The Neumann gap of a polyomino of 15 squares

· · · A · · ·
· · · B · · ·
· · · C D E F
· G · H · · ·
· I J K L · ·
M N · O · · ·

With ∂ψ/∂n = 0 on the boundary of these 15 unit squares, the continuum −∇² has λ₁ = 0. Bound λ₂. Does the Payne–Weinberger bound for convex regions survive?

Bounds are rounded outwards (lower ones down, upper ones up). Widths and ratios come from the printed bounds.

Let m be the mean of ψ on a square. Over adjacent pairs, Σ(m − m′)² ≤ ∫|∇ψ|², and the variance within the squares is at most ∫|∇ψ|²/π². Adding the variances between and within them gives 1/λ₂ ≤ 1/a + 1/π², where a is the gap of the squares' graph Laplacian.

The graph is a tree. Join every pair of squares by its path. By Cauchy–Schwarz, 15/a is at most the largest total length of the paths through one link.

link | smaller side | sizes | each side's summed distances to it | total length
HK | ABCDEFH | 7, 8 | 15, 15 | 7×8 + 8×15 + 7×15 = 281
CH | ABCDEF | 6, 9 | 9, 23 | 6×9 + 9×9 + 6×23 = 273
JK | GIJMN | 5, 10 | 8, 24 | 5×10 + 10×8 + 5×24 = 250
IJ | GIMN | 4, 11 | 4, 34 | 4×11 + 11×4 + 4×34 = 224
CD | DEF | 3, 12 | 3, 35 | 3×12 + 12×3 + 3×35 = 177
DE | EF | 2, 13 | 1, 47 | 2×13 + 13×1 + 2×47 = 133
IN | MN | 2, 13 | 1, 46 | 2×13 + 13×1 + 2×46 = 131
BC | AB | 2, 13 | 1, 38 | 2×13 + 13×1 + 2×38 = 115
EF | F | 1, 14 | 0, 60 | 14 + 60 = 74
MN | M | 1, 14 | 0, 59 | 14 + 59 = 73
AB | A | 1, 14 | 0, 51 | 14 + 51 = 65
GI | G | 1, 14 | 0, 48 | 14 + 48 = 62
KL | L | 1, 14 | 0, 36 | 14 + 36 = 50
KO | O | 1, 14 | 0, 36 | 14 + 36 = 50

So a ≥ 15/281 and λ₂ ≥ 0.0530. The Laplacian has the diagonal (1, 2, 3, 2, 2, 1, 1, 2, 3, 2, 4, 1, 1, 2, 1). With 0.0786 taken off it, the pivots are 0.921, 0.836, 1.73, 1.34, 1.18, 0.071, 0.921, −0.963, 1.84, 1.38, 4.23, 0.685, 0.921, 0.026, 0.0038. Only H's is negative, so a > 0.0786 and λ₂ ≥ 0.0779. From above, try a bilinear ψ with these corner values:

  ·   ·   ·  19  19   ·   ·   ·
  ·   ·   ·  18  18   ·   ·   ·
  ·   ·   ·  15  15  18  23  24
  · −19 −19   7  10  19  23  24
  · −19 −17  −5  −3  −5   ·   ·
−22 −21 −17  −9  −6  −4   ·   ·
−22 −21 −21  −8  −8   ·   ·   ·

Summed from A to O, ∫|∇ψ|² = (6 + 54 + 276 + 276 + 124 + 6 + 16 + 976 + 64 + 640 + 112 + 22 + 6 + 64 + 24)/6 = 1333/3, ∫ψ² = (12324 + 9828 + 5106 + 8778 + 15562 + 19884 + 12328 + 670 + 12352 + 5500 + 1246 + 736 + 16644 + 14428 + 2172)/36 = 68779/18 and ∫ψ = 1/4. Without its mean, ψ gives λ₂ ≤ 0.117. On triangles of diameter h, Crouzeix–Raviart elements with Liu's correction, and conforming linear ones, give these lower and upper bounds:

h | edges | lower | upper | width/upper | time
1 | 106 | 0.088 | 0.118 | 25% | 10 ms
1/2 | 392 | 0.095 | 0.107 | 11% | 20 ms
1/4 | 1504 | 0.0984 | 0.1031 | 4.6% | 40 ms
1/8 | 5888 | 0.0997 | 0.1017 | 2.0% | 0.3 s (also bounding λ₃ to λ₆)

The farthest corners are 7 apart across and 4 in height. For a convex region, Payne and Weinberger would give λ₂ ≥ π²/65 ≥ 0.1518. Here that is false: it is 1.49 times the upper bound 0.1017, and the bilinear trial state already refutes it.